The curvature of the energy in N for hard-core bosons on a wheel with five spokes

The bonds ⟨ij⟩ are 1–2, 1–5, 1–6, 2–3, 2–6, 3–4, 3–6, 4–5, 4–6, 5–6. N bosons, at most one to a site, have H = Σ [V nᵢnⱼ − t(bᵢ†bⱼ + bⱼ†bᵢ)]. With E(N) the lowest eigenvalue, is G = E(N + 1) + E(N − 1) − 2E(N) positive?
  (a) N = 2; t = 1; V = 6
  (b) N = 2; t = 1; V = 1
  (c) N = 2; t = 1; V = −2

Bounds are rounded outwards (lower ones down, upper ones up). Percentages come from the rounded numbers as printed.

(a) Take N = 1. No off-diagonal element is positive, so by Perron–Frobenius some ground state is nonnegative and has every symmetry. Up to the site permutations (1 2 3 4 5) and (1 2)(3 5), the amplitudes (with their weights) are ψ₁ on 100000 (5), ψ₂ on 000001 (1). The weight w counts the configurations that share an amplitude. H is symmetric for the squared norm Σ wψ², and ⟨H⟩ = Σ wψ(Hψ)/Σ wψ². On the amplitudes, H acts as
  (Hψ)₁ = −2ψ₁ − ψ₂
  (Hψ)₂ = −5ψ₁
For any positive ψ, the lowest level is a weighted average of the entry-by-entry ratios Hψ/ψ, as the overlap of ψ with that nonnegative ground state shows. So the least ratio is a lower bound (Barta), while ⟨H⟩ is an upper bound. ψ = (20, 29) gives Hψ = (−69, −100), with ratios of about −3.45, −3.45. The least gives E(1) ≥ −3.45, and ⟨H⟩ = (−6900 − 2900)/(2000 + 841) = −9800/2841 ≤ −3.4494.

Take N = 2. The amplitudes (with their weights) are ψ₁ on 110000 (5), ψ₂ on 101000 (5), ψ₃ on 100001 (5). Now
  (Hψ)₁ = 6ψ₁ − 2ψ₂ − 2ψ₃
  (Hψ)₂ = −2ψ₁ − 2ψ₂ − 2ψ₃
  (Hψ)₃ = −2ψ₁ − 2ψ₂ + 4ψ₃
ψ = (5, 17, 6) gives Hψ = (−16, −56, −20), with ratios of about −3.2, −3.29, −3.33. The least gives E(2) ≥ −10/3 ≥ −3.3334, and ⟨H⟩ = (−400 − 4760 − 600)/(125 + 1445 + 180) = −576/175 ≤ −3.2914.

Take N = 3. The amplitudes (with their weights) are ψ₁ on 111000 (5), ψ₂ on 110100 (5), ψ₃ on 110001 (5), ψ₄ on 101001 (5). Now
  (Hψ)₁ = 12ψ₁ − 2ψ₂ − 2ψ₃ − ψ₄
  (Hψ)₂ = −2ψ₁ + 4ψ₂ − ψ₃ − 2ψ₄
  (Hψ)₃ = −2ψ₁ − ψ₂ + 18ψ₃ − 2ψ₄
  (Hψ)₄ = −ψ₁ − 2ψ₂ − 2ψ₃ + 10ψ₄
ψ = (6, 20, 3, 7) gives Hψ = (19, 51, 8, 18), with ratios of about 3.17, 2.55, 2.67, 2.57. The least gives E(3) ≥ 2.55, and ⟨H⟩ = (570 + 5100 + 120 + 630)/(180 + 2000 + 45 + 245) = 642/247 ≤ 2.5992.

Hence G ≥ 2.55 − 3.45 − 2·(−3.2914) = 5.6828 and G ≤ 2.5992 − 3.4494 − 2·(−3.3334) = 5.8166, a range of 2.3% of the uncertified numerical value 5.730. So G > 0, and at any chemical potential μ strictly between 0.1586 and 5.8414, E − μN is lower at N = 2 than at 1 or 3.

(b) Take N = 1. Up to the site permutations (1 2 3 4 5) and (1 2)(3 5), the amplitudes (with their weights) are ψ₁ on 100000 (5), ψ₂ on 000001 (1). Now
  (Hψ)₁ = −2ψ₁ − ψ₂
  (Hψ)₂ = −5ψ₁
ψ = (20, 29) gives Hψ = (−69, −100), with ratios of about −3.45, −3.45. The least gives E(1) ≥ −3.45, and ⟨H⟩ = (−6900 − 2900)/(2000 + 841) = −9800/2841 ≤ −3.4494.

Take N = 2. The amplitudes (with their weights) are ψ₁ on 110000 (5), ψ₂ on 101000 (5), ψ₃ on 100001 (5). Now
  (Hψ)₁ = ψ₁ − 2ψ₂ − 2ψ₃
  (Hψ)₂ = −2ψ₁ − 2ψ₂ − 2ψ₃
  (Hψ)₃ = −2ψ₁ − 2ψ₂ − ψ₃
ψ = (15, 24, 20) gives Hψ = (−73, −118, −98), with ratios of about −4.87, −4.92, −4.9. The least gives E(2) ≥ −59/12 ≥ −4.9167, and ⟨H⟩ = (−5475 − 14160 − 9800)/(1125 + 2880 + 2000) = −5887/1201 ≤ −4.9017.

Take N = 3. The amplitudes (with their weights) are ψ₁ on 111000 (5), ψ₂ on 110100 (5), ψ₃ on 110001 (5), ψ₄ on 101001 (5). Now
  (Hψ)₁ = 2ψ₁ − 2ψ₂ − 2ψ₃ − ψ₄
  (Hψ)₂ = −2ψ₁ − ψ₂ − ψ₃ − 2ψ₄
  (Hψ)₃ = −2ψ₁ − ψ₂ + 3ψ₃ − 2ψ₄
  (Hψ)₄ = −ψ₁ − 2ψ₂ − 2ψ₃
ψ = (22, 36, 19, 30) gives Hψ = (−96, −159, −83, −132), with ratios of about −4.36, −4.42, −4.37, −4.4. The least gives E(3) ≥ −53/12 ≥ −4.4167, and ⟨H⟩ = (−10560 − 28620 − 7885 − 19800)/(2420 + 6480 + 1805 + 4500) ≤ −4.3975.

Hence G ≥ −4.4167 − 3.45 − 2·(−4.9017) = 1.9367 and G ≤ −4.3975 − 3.4494 − 2·(−4.9167) = 1.9865, a range of 2.5% of the numerical value 1.956. So G > 0, and at any chemical potential μ strictly between −1.4517 and 0.485, E − μN is lower at N = 2 than at 1 or 3.

(c) Take N = 1. Up to the site permutations (1 2 3 4 5) and (1 2)(3 5), the amplitudes (with their weights) are ψ₁ on 100000 (5), ψ₂ on 000001 (1). Now
  (Hψ)₁ = −2ψ₁ − ψ₂
  (Hψ)₂ = −5ψ₁
ψ = (20, 29) gives Hψ = (−69, −100), with ratios of about −3.45, −3.45. The least gives E(1) ≥ −3.45, and ⟨H⟩ = (−6900 − 2900)/(2000 + 841) = −9800/2841 ≤ −3.4494.

Take N = 2. The amplitudes (with their weights) are ψ₁ on 110000 (5), ψ₂ on 101000 (5), ψ₃ on 100001 (5). Now
  (Hψ)₁ = −2ψ₁ − 2ψ₂ − 2ψ₃
  (Hψ)₂ = −2ψ₁ − 2ψ₂ − 2ψ₃
  (Hψ)₃ = −2ψ₁ − 2ψ₂ − 4ψ₃
ψ = (12, 12, 17) gives Hψ = (−82, −82, −116), with ratios of about −6.83, −6.83, −6.82. The least gives E(2) ≥ −41/6 ≥ −6.8334, and ⟨H⟩ = (−4920 − 4920 − 9860)/(720 + 720 + 1445) = −3940/577 ≤ −6.8284.

Take N = 3. The amplitudes (with their weights) are ψ₁ on 111000 (5), ψ₂ on 110100 (5), ψ₃ on 110001 (5), ψ₄ on 101001 (5). Now
  (Hψ)₁ = −4ψ₁ − 2ψ₂ − 2ψ₃ − ψ₄
  (Hψ)₂ = −2ψ₁ − 4ψ₂ − ψ₃ − 2ψ₄
  (Hψ)₃ = −2ψ₁ − ψ₂ − 6ψ₃ − 2ψ₄
  (Hψ)₄ = −ψ₁ − 2ψ₂ − 2ψ₃ − 6ψ₄
ψ = (13, 13, 18, 18) gives Hψ = (−132, −132, −183, −183), with ratios of about −10.15, −10.15, −10.17, −10.17. The least gives E(3) ≥ −61/6 ≥ −10.1667, and ⟨H⟩ = (−8580 − 8580 − 16470 − 16470)/(845 + 845 + 1620 + 1620) = −5010/493 ≤ −10.1622.

Hence G ≥ −10.1667 − 3.45 − 2·(−6.8284) = 0.0401 and G ≤ −10.1622 − 3.4494 − 2·(−6.8334) = 0.0552, a range of 33% of the numerical value 0.0451. So G > 0, and at any chemical potential μ strictly between −3.3784 and −3.3383, E − μN is lower at N = 2 than at 1 or 3.